Euler–Rayleigh sums for a finite-range well in four dimensions

(a) A particle in four dimensions has H = p² − λv, with ħ = 1, v = 1 + r for r < 1 and v = 0 beyond. Enclose the coupling λ₁ above which it has a negative level. Also bound the next such coupling λ₂ with the same symmetry.
(b) Enclose the coupling λ₁ above which it has a negative level with angular momentum ℓ = 2. The rest is as in (a).
(c) Enclose the coupling λ₁ above which it has a negative level with angular momentum ℓ = 3. The rest is as in (a).

Bounds are rounded outwards (lower ones down, upper ones up). Gaps and percentages come from the rounded numbers as printed.

(a) The lowest state f is radial. Here ∇²f = f″ + 3f′/r, with weight r³. At zero energy f ∝ 1/r² outside, so f′(1) = −2f(1). The regular solution of −∇²f = λvf is Σ(−λ)ᵏfₖ, with f₀ = 1, and each rⁿ in vfₖ puts rⁿ⁺²/((n + 2)(n + 4)) into fₖ₊₁. With cₖ = fₖ(1) + fₖ′(1)/2, Σ(−λ)ᵏcₖ is entire of order ½ and equals Π(1 − λ/λⱼ). Newton's identities give sₖ = Σλⱼ⁻ᵏ, and sₖ^(−1/k) < λ₁ < sₖ₋₁/sₖ.

Order 1:
  f₁ = r²/8 + r³/15
  c₁ = 1/4 + 1/6 = 5/12
  s₁ = c₁ = 5/12
so λ₁ ≥ 2.4.

Order 2:
  f₂ = r⁴/192 + 23r⁵/4200 + r⁶/720
  c₂ = 1/64 + 23/1200 + 1/180 = 581/14400
  s₂ = c₁s₁ − 2c₂ = 25/144 − 581/7200 = 223/2400
so λ₁ ≥ 3.28 and λ₁ ≤ 4.485.

Order 3:
  f₃ = r⁶/9216 + 359r⁷/2116800 + 173r⁸/2016000 + r⁹/71280
  c₃ = 1/2304 + 359/470400 + 173/403200 + 1/12960 = 4327/2540160
  s₃ = c₁s₂ − c₂s₁ + 3c₃ = 223/5760 − 581/34560 + 4327/846720 = 5083/188160
so λ₁ ≥ 3.3327 and λ₁ ≤ 3.4396.

So 3.3327 ≤ λ₁ ≤ 3.4396, a gap of 3.2% of λ₁ itself. Numerically (uncertified) λ₁ ≈ 3.33855. On the same scale the lower bounds 2.4000, 3.2800 and 3.3327 miss it by 28%, 1.8% and 0.18%, and the upper bounds 4.4850 and 3.4396 by 34% and 3.0%.

Removing the first term from s₂, which works best, gives λ₂ ≥ (223/2400 − 1/3.4396²)^(−1/2) ≥ 10.9, against about 19.7 (uncertified).

(b) Writing ψ = r²Yf(r), with Y a spherical harmonic, makes f a radial function in 8 dimensions, with ∇²f = f″ + 7f′/r and weight r⁷. At zero energy f ∝ 1/r⁶ outside, so f′(1) = −6f(1). The regular solution of −∇²f = λvf is Σ(−λ)ᵏfₖ, with f₀ = 1, and each rⁿ in vfₖ puts rⁿ⁺²/((n + 2)(n + 8)) into fₖ₊₁. With cₖ = fₖ(1) + fₖ′(1)/6, Σ(−λ)ᵏcₖ is entire of order ½ and equals Π(1 − λ/λⱼ).

Order 1:
  f₁ = r²/16 + r³/27
  c₁ = 1/12 + 1/18 = 5/36
  s₁ = c₁ = 5/36
so λ₁ ≥ 7.2.

Order 2:
  f₂ = r⁴/640 + 43r⁵/23760 + r⁶/1944
  c₂ = 1/384 + 43/12960 + 1/972 = 1081/155520
  s₂ = c₁s₁ − 2c₂ = 25/1296 − 1081/77760 = 419/77760
so λ₁ ≥ 13.6 and λ₁ ≤ 25.8.

Order 3:
  f₃ = r⁶/46080 + 641r⁷/17297280 + 71r⁸/3421440 + r⁹/262440
  c₃ = 1/23040 + 641/7983360 + 497/10264320 + 1/104976 = 234917/1293304320
  s₃ = c₁s₂ − c₂s₁ + 3c₃ = 419/559872 − 1081/1119744 + 234917/431101440 = 70681/215550720
so λ₁ ≥ 14.5 and λ₁ ≤ 16.44.

So 14.50 ≤ λ₁ ≤ 16.44, a gap of 13% of λ₁ itself. Numerically (uncertified) λ₁ ≈ 14.721. On the same scale the lower bounds 7.20, 13.60 and 14.50 miss it by 51%, 7.6% and 1.5%, and the upper bounds 25.80 and 16.44 by 75% and 12%.

Removing the first term from s₂, which works best, gives λ₂ ≥ (419/77760 − 1/16.44²)^(−1/2) ≥ 24.3, against about 43.3 (uncertified).

(c) Writing ψ = r³Yf(r), with Y a spherical harmonic, makes f a radial function in 10 dimensions, with ∇²f = f″ + 9f′/r and weight r⁹. At zero energy f ∝ 1/r⁸ outside, so f′(1) = −8f(1). The regular solution of −∇²f = λvf is Σ(−λ)ᵏfₖ, with f₀ = 1, and each rⁿ in vfₖ puts rⁿ⁺²/((n + 2)(n + 10)) into fₖ₊₁. With cₖ = fₖ(1) + fₖ′(1)/8, Σ(−λ)ᵏcₖ is entire of order ½ and equals Π(1 − λ/λⱼ).

Order 1:
  f₁ = r²/20 + r³/33
  c₁ = 1/16 + 1/24 = 5/48
  s₁ = c₁ = 5/48
so λ₁ ≥ 9.6.

Order 2:
  f₂ = r⁴/960 + 53r⁵/42900 + r⁶/2772
  c₂ = 1/640 + 53/26400 + 1/1584 = 121/28800
  s₂ = c₁s₁ − 2c₂ = 25/2304 − 121/14400 = 47/19200
so λ₁ ≥ 20.2 and λ₁ ≤ 42.6.

Order 3:
  f₃ = r⁶/80640 + 521r⁷/24024000 + 719r⁸/57657600 + r⁹/424116
  c₃ = 1/46080 + 521/12812800 + 719/28828800 + 1/199584 = 38323/415134720
  s₃ = c₁s₂ − c₂s₁ + 3c₃ = 47/184320 − 121/276480 + 38323/138378240 = 1933/20500480
so λ₁ ≥ 21.97 and λ₁ ≤ 25.97.

So 21.97 ≤ λ₁ ≤ 25.97, a gap of 18% of λ₁ itself. Numerically (uncertified) λ₁ ≈ 22.500. On the same scale the lower bounds 9.60, 20.20 and 21.97 miss it by 57%, 10% and 2.4%, and the upper bounds 42.60 and 25.97 by 89% and 15%.

Removing the first term from s₂, which works best, gives λ₂ ≥ (47/19200 − 1/25.97²)^(−1/2) ≥ 32.1, against about 57.3 (uncertified).